The mean square radius and mean inverse radius of a valence electron in Hellmann's pseudopotential, for l = 2

One particle moves in the 3D continuum with H = −½∇² + V, where V = −1/r + exp(−r/2)/(2r). Its lowest state with angular momentum l = 2 is ψ, with energy E₀. Enclose the mean square radius ⟨r²⟩ and the mean inverse radius ⟨1/r⟩, using trial functions that are r² exp(−κr) times a polynomial of n terms. Bounds are rounded outwards. Widths are taken from the printed bounds; other table entries, intermediate steps and diagnostics use unrounded values.

The bound τ is rounded up, except where it multiplies another number. The table's energies E are rounded up too.

The core term is positive, so V ≥ −1/r, and the second l = 2 level is at least that Coulomb problem's, β = −1/32.

Take the radial trial function φ = (1 + r/8)g, with g = r² exp(−3r/8). Averages over the density g²r² are [rᵏ exp(−μr)] = (243/1310720)(k + 6)!/(3/4 + μ)^(k + 7). Hφ = hg, with h = −1/(4r) − 1/128 − 9r/1024 + (1/(2r) + 1/16) exp(−r/2). The squared norm is 1 + 7/3 + 14/9 = 44/9, while [(1 + r/8)h] ≈ −1/32 − 5/128 − 35/384 − 7/64 + 729/250000 + 2187/625000 + 0.001224720 ≈ −0.263193 and [h²] ≈ 0.0141765. So E ≈ −0.053835, which before rounding leaves the variance σ² ≈ 1.5364×10⁻⁶. By Temple and Eckart, φ's angle to ψ has tan θ ≤ τ = σ/(β − E) = 0.0012395/0.022585 ≈ 0.054882.

A small angle alone does not bound an unbounded A. But expanding ⟨ψ|A|φ⟩ about either state shows that their means differ by at most τ(Δ + Δ_ψ), where Δ and Δ_ψ are the standard deviations of A in φ and ψ. For A = r², φ has ⟨A⟩ = 1456/11 ≈ 132.4 and ⟨A²⟩ = 896000/33, so Δ = 98.14. The gap limits ψ's spread: Aψ's excited part has the energy ½⟨A′²⟩, so Δ_ψ² ≤ ⟨A′²⟩/(2(β − E)) = 88.55⟨r²⟩. The unknown X = ⟨r²⟩ then obeys X ≤ 137.7 + 0.5165√X, so X ≤ 144.0. From below, A ≥ 0 is enough (Weinhold): ⟨A⟩ ≥ ⟨ψ|A|φ⟩²/132.4 ≥ (132.4 − 0.05488×98.14)²/(132.4(1 + τ²)) ≈ 121.4.

For A = 1/r, φ has ⟨A⟩ = 75/704 ≈ 0.107 and ⟨A²⟩ = 189/14080, so Δ = 0.04554. For l = 2, the kinetic energy T obeys T/2 − 1/r ≥ −1/9, so T ≤ 2(H + 1/9), and Hardy's 1/r² ≤ 8T/25 gives Δ_ψ² ≤ 0.03666 − ⟨A⟩² ≤ 0.1625², with the lower bound found next. So ⟨A⟩ ≤ 0.1065 + 0.05488×(0.04554 + 0.1625) ≈ 0.1180. From below, A ≥ 0 is enough (Weinhold): ⟨A⟩ ≥ ⟨ψ|A|φ⟩²/0.1065 ≥ (0.1065 − 0.05488×0.04554)²/(0.1065(1 + τ²)) ≈ 0.1012.

Each row takes the round κ with the least τ, in a range set by a numerical estimate of ⟨r⟩, with round coefficients up to n = 2 and Ritz vectors beyond, all evaluated in exact rationals. The times leave out the search:
n | κ | ms | E | σ | τ | ⟨r²⟩ in φ | in ψ | ⟨1/r⟩ in φ | in ψ
1 | 3/10 | 0.5 | −0.0536831 | 0.00298 | 0.134 | 155.6 | [122, 189] | 0.1000 | [0.086, 0.129]
2 | 3/8 | 1 | −0.0538350 | 0.00124 | 0.0549 | 132.4 | [121, 144] | 0.1065 | [0.101, 0.118]
3 | no smaller τ found | – | – | – | – | – | – | – | –
4 | 2/5 | 3 | −0.0538536 | 0.000146 | 0.00646 | 137.6 | [136.2, 139.0] | 0.1051 | [0.1045, 0.1065]
6 | 2/5 | 7 | −0.0538536 | 1.89×10⁻⁵ | 0.000838 | 137.57 | [137.39, 137.75] | 0.10511 | [0.10503, 0.10529]
8 | 3/8 | 8 | −0.0538536 | 1.74×10⁻⁵ | 0.000771 | 137.57 | [137.40, 137.74] | 0.10511 | [0.10504, 0.10528]
12 | 1/2 | 17 | −0.0538536 | 4.28×10⁻⁷ | 1.90×10⁻⁵ | 137.5656 | [137.5616, 137.5697] | 0.1051139 | [0.1051122, 0.1051179]

The last intervals are 0.0059% and 0.0054% of their middles wide. Finite differences (uncertified) give ⟨r²⟩ = 137.6 and ⟨1/r⟩ = 0.1051, and the rest of the spectrum from −0.0305, so β keeps 97% of the gap. The worked φ's true tan θ is 0.027, against 0.055. For ⟨r²⟩, the true Δ_ψ is 105, against the last row's bound of 111.